Testing the textbook uncertainty estimate for a Coulomb potential with a 1/r⁴ core on the half-line

(a) A particle on the half-line x > 0, with ψ(0) = 0, has H = −d²/dx² + V with V = 2/x⁴ − 8/x (ħ²/2m = 1). E₀ is its lowest energy. The kinetic energy here is at least (9/4)/⟨x²⟩. Let C be the minimum over s > 0 of F = 9/(4s²) + V(s). Prove or refute the claim E₀ ≥ C.
(b) As in (a), with V = 4/x⁴ − 8/x.

Bounds, including those on C, are rounded outwards (lower ones down, upper ones up). Gaps and percentages come from the rounded numbers as printed.

(a) Writing ψ = xf(x) makes f a radial function in 3 dimensions, with ∇²f = f″ + 2f′/x and weight x².

Jensen's inequality would settle it if V were convex in x², but −8/x is concave in it. Here F = −8/s + 9/(4s²) + 2/s⁴, and
  s⁴(F + 25/6) = 25s⁴/6 − 8s³ + 9s²/4 + 2 = s(s − 6/5)²(25s/6 + 2) + (21/20)(s − 48/35)² + 22/875 ≥ 0
while F(5/4) = −32/5 + 36/25 + 512/625 = −2588/625 < −4.14. So C is at most that, and at least −25/6 > −4.17.

For real W(x), integrating ‖f′ + Wf‖² by parts gives H = A†A + U, with A = d/dx + W and U = V + div W − W², where div W = W′ + 2W/x (it is enough to treat f that vanish near x = 0). As A†A ≥ 0, E₀ ≥ inf U, and a number lies under U if the difference can be written with no negative term. With W = b + a/x², U = −b² + (2b − 8)/x − 2ab/x² + (2 − a²)/x⁴, and inf U is largest near a = −1.41 and b = 1.36. For W = 4/3 − 4/(3x²),
  div W = 8/(3x) and W² = 16/9 − 32/(9x²) + 16/(9x⁴)
  U = −16/9 − 16/(3x) + 32/(9x²) + 2/(9x⁴)
  x⁴(U + 34/9) = 2x⁴ − 16x³/3 + 32x²/9 + 2/9 = 2x²(x − 4/3)² + 2/9 ≥ 0
so E₀ ≥ −34/9 > −3.78. That exceeds C, so the claim is true here.

Upper bound. The mean energy of any trial state is at least E₀. Take f = φ = x³ e^(−5x/2), so that f′/φ = 3/x − 5/2. Averaging over the normalized φ², ⟨xⁿ⁺¹⟩/⟨xⁿ⟩ = (n + 9)/5, so ⟨1/x⁴⟩ = 125/336, ⟨1/x²⟩ = 25/56 and ⟨1/x⟩ = 5/8. Then
  kinetic = ⟨25/4 − 15/x + 9/x²⟩ = 25/4 − 75/8 + 225/56 = 25/28
  potential = ⟨−8/x + 2/x⁴⟩ = −5 + 125/168 = −715/168
and E₀ ≤ 25/28 − 715/168 = −565/168 < −3.36.

So −3.78 ≤ E₀ ≤ −3.36, a gap of 16% of the zero-point energy (2.60). Numerically (uncertified) E₀ ≈ −3.397. On the same scale the lower bound misses it by 15%, and the upper by 1.4%. C ≈ −4.143 lies below the numerical E₀ by 29% of that scale.

(b) Jensen's inequality would settle it if V were convex in x², but −8/x is concave in it. Here F = −8/s + 9/(4s²) + 4/s⁴, and
  s⁴(F + 71/20) = 71s⁴/20 − 8s³ + 9s²/4 + 4 = (71/20)(s² − 80s/71 − 1/2)² + (459/355)(s − 710/459)² + 691/36720 ≥ 0
while F(3/2) = −16/3 + 1 + 64/81 = −287/81 < −3.543. So C is at most that, and at least −71/20 = −3.55.

With W = b + a/x², U = −b² + (2b − 8)/x − 2ab/x² + (4 − a²)/x⁴, and inf U is largest near a = −2.00 and b = 1.22. For W = 4/3 − 2/x²,
  div W = 8/(3x) and W² = 16/9 − 16/(3x²) + 4/x⁴
  U = −16/9 − 16/(3x) + 16/(3x²)
  x²(U + 28/9) = 4x²/3 − 16x/3 + 16/3 = (4/3)(x − 2)² ≥ 0
so E₀ ≥ −28/9 > −3.112. That exceeds C, so the claim is true here.

Upper bound. Take f = φ = x^(7/2) e^(−5x/2), so that f′/φ = 7/(2x) − 5/2. Averaging over the normalized φ², ⟨xⁿ⁺¹⟩/⟨xⁿ⟩ = (n + 10)/5, so ⟨1/x⁴⟩ = 625/3024, ⟨1/x²⟩ = 25/72 and ⟨1/x⟩ = 5/9. Then
  kinetic = ⟨25/4 − 35/(2x) + 49/(4x²)⟩ = 25/4 − 175/18 + 1225/288 = 25/32
  potential = ⟨−8/x + 4/x⁴⟩ = −40/9 + 625/756 = −2735/756
and E₀ ≤ 25/32 − 2735/756 = −17155/6048 < −2.836.

So −3.112 ≤ E₀ ≤ −2.836, a gap of 15% of the zero-point energy (1.90). Numerically (uncertified) E₀ ≈ −2.8651. On the same scale the lower bound misses it by 13%, and the upper by 1.5%. C ≈ −3.5445 lies below the numerical E₀ by 36% of that scale.